Second-order bounds on the inverse-distance sum at Al in triplet AlP

AlP has a bond of 2.22 Å, with z pointing from Al to P. Ĥ is the Coulomb Hamiltonian of 8 electrons (20 more are frozen) in 8 orbitals: 7σ² 8σ² 3π³ 9σ¹ of Hartree–Fock (ROHF) in cc-pVTZ, and the 3 virtual combinations closest to the STO-3G space. Its rounded integrals define a finite-basis problem, not the continuum one. Energies are in Eh, with totals counted from E(ROHF) = −582.611 Eh. The spin-averaged Fock levels are 7σ −0.727 (84% on P), 8σ −0.410 (68% on Al), 3π −0.296/−0.159, 9σ −0.171 (51% on P), 4π 0.244/0.252 and 10σ 0.480 (64% on Al). Percentages are uncertified weights of orbitals on atoms and, below, of vectors in excitations i → a of the ROHF determinant (only the largest are listed).

ψ is the lowest of 592 ³B₂ states (in C₂v), and A is the inverse-distance sum at Al, Σ1/r over the active electrons, with r measured from the Al nucleus (in a₀⁻¹). Operators are projected on these states. Enclose ⟨A⟩ in ψ with a width quadratic in the error of the trial states φ: configuration interaction truncated by excitation rank. A sharp floor under the second level may be used. Bounds are rounded outwards. Widths are taken from the printed bounds; other table entries, intermediate steps and diagnostics use unrounded values.

As exceptions, shares of the width and ratios quoted in the text come from the printed numbers. The bound s on the sine of φ's angle to ψ is rounded up.

The one-electron matrix of A has the rounded eigenvalues 0.183, 0.232 (×2), 0.302, 0.495, 0.642, 0.657, 0.677. Filling the unrounded ones from either end with 5 up spins and 3 down spins gives A₋ = 2.09 ≤ A ≤ A₊ = 4.76. The second ³B₂ level (86% 8σ → 9σ), rounded down, is β = 0.081. A verified Cholesky factorization of Ĥ − β plus a rank-one term proves that only ψ lies below it (this step needs the whole matrix, and is not timed below). Let E and a be the means in φ, r = (Ĥ − E)φ, σ = ‖r‖ and f = (A − a)φ. By Temple and Eckart, the sine of φ's angle to ψ is at most s = σ/√(σ² + (β − E)²).

For x ⊥ φ, subtracting [Ĥ, |x⟩⟨φ| − |φ⟩⟨x|] from A leaves ⟨A⟩ unchanged since ψ is an eigenstate (the hypervirial theorem). In φ, the mean becomes a′ = a − 2⟨r, x⟩ and the spread ρ = ‖f − Kx‖, where K is Ĥ − E projected off φ. Splitting ψ along and across φ then puts ⟨A⟩ between a′ ∓ 2sρ + s²(A∓ − a′ ∓ 2σ‖x‖), and solving Kx ≈ f removes the term linear in s.

CISDTQ has E = −0.0414 and σ = 0.006394, so s = 0.006394/√(0.006394² + 0.1224²) ≈ 0.0522. It has a = 2.59280, ‖f‖ = 0.2512 and ⟨r, f⟩ = 1.66×10⁻⁵. On f, K has mean 0.59213 and root mean square 0.62082, so the best multiple is x = (0.59213/0.62082²) f = 1.54 f, with ρ = 0.2512×√(1 − (0.59213/0.62082)²) ≈ 0.0755. With x minimizing ρ among m vectors f, Kf, …:
m | ms | ρ | ‖x‖ | a′ | 2sρ | lower | upper
0 | – | 0.251 | 0 | 2.59280 | 0.0262 | 2.565 | 2.625
1 | 1 | 0.0755 | 0.386 | 2.59275 | 0.00788 | 2.583 | 2.607
2 | 2 | 0.0466 | 0.437 | 2.59287 | 0.00486 | 2.586 | 2.604
4 | 4 | 0.0200 | 0.479 | 2.59277 | 0.00209 | 2.589 | 2.601
8 | 5 | 0.00279 | 0.498 | 2.59280 | 0.000291 | 2.5911 | 2.5991
16 | 8 | 0.000124 | 0.499 | 2.59280 | 1.29×10⁻⁵ | 2.5913 | 2.5988
32 | 12 | 2.12×10⁻⁷ | 0.499 | 2.59280 | 2.21×10⁻⁸ | 2.5914 | 2.5988

At m = 8 the bounds are 2.59280 − 0.000291 − 0.00272×(0.503 + 0.0064) and 2.59280 + 0.000291 + 0.00272×(2.167 + 0.0064). The two terms in ρ are then 7.3% of the width, against 87% at m = 0. The last x is 57% 3π → 4π, 10% 9σ → 10σ and 7.8% 8σ → 10σ, and its largest contributions to a′ − a are −3.8×10⁻⁶ (8σ 3π³ 9σ → 4π³ 10σ²), −2.2×10⁻⁶ (7σ 8σ² 3π² → 9σ 4π² 10σ²) and 2.1×10⁻⁶ (8σ² 3π³ → 9σ 4π³ 10σ).

Diagonalization gives 2.592802, from which these errors are counted. Each row uses the first m within 15% of its best width (before clipping to A's range), and the last column divides its width by 0.0281, the distance from ROHF's 2.5647 to the uncertified true 2.5928 (A₋ or A₊ marks a bound no better than that):
φ | dimension | σ | s | error of a | of the last a′ | width at m = 0 | m used | lower | upper | relative width
ROHF | 1 | 0.193 | 0.922 | −0.028 | −0.012 | 2.7 | 1 | A₋ | A₊ | 95
CIS | 14 | 0.173 | 0.890 | −0.026 | −0.0092 | 2.7 | 1 | A₋ | 4.7 | 93
CISD | 91 | 0.0539 | 0.408 | −6.6×10⁻⁵ | −0.00085 | 0.87 | 4 | 2.47 | 2.99 | 19
CISDT | 288 | 0.0263 | 0.211 | −0.00095 | −0.00014 | 0.34 | 8 | 2.56 | 2.70 | 5.0
CISDTQ | 502 | 0.00639 | 0.0522 | −2.7×10⁻⁷ | −6.4×10⁻⁶ | 0.060 | 8 | 2.5911 | 2.5991 | 0.28
CISDTQ5 | 582 | 0.000379 | 0.00310 | −1.1×10⁻⁷ | −1.5×10⁻⁸ | 0.0032 | 16 | 2.592796 | 2.592824 | 0.0010

From CIS to CISDTQ5, s falls 290-fold, the plain width 840-fold and the corrected one 93000-fold. The ROHF value, 2.5647034, is first excluded by CISDTQ, and CISDTQ5 proves that correlation in this space raises ⟨A⟩ by 0.028092 to 0.028121 a₀⁻¹. Of the uncertified shift, 0.0281, changes of occupation (chiefly 8σ −0.053, 3π −0.033, 9σ +0.015, 4π +0.060 and 10σ +0.019) supply 0.0203. The other 0.0078 is off-diagonal, A_pq times the density matrix, with its largest terms from 3π–4π (2×0.102×0.0683 ≈ 0.014), 8σ–9σ (2×0.0774×(−0.0669) ≈ −0.010) and 3π–4π (2×0.0859×0.0334 ≈ 0.0057).

Changing Al–P from 2.22 Å, with new orbitals, CISDTQ5 gives:
Al–P | ROHF | range | s | m | ρ | a′ | lower | upper
1.90 Å | 2.804 | [2.29, 4.79] | 0.0029 | 16 | 0.00022 | 2.827772 | 2.827766 | 2.827790
2.60 Å | 2.36 | [1.89, 4.71] | 0.0021 | 32 | 3.3×10⁻⁷ | 2.386552 | 2.386549 | 2.386562
3.00 Å | 2.196 | [1.73, 4.67] | 0.0014 | 32 | 4.3×10⁻⁷ | 2.2213576 | 2.2213567 | 2.2213618
3.60 Å | 2.019 | [1.55, 4.63] | 0.00060 | 32 | 6.5×10⁻⁷ | 2.0409967 | 2.0409964 | 2.0409976

So ⟨A⟩ falls at each step from 1.90 Å to 3.60 Å.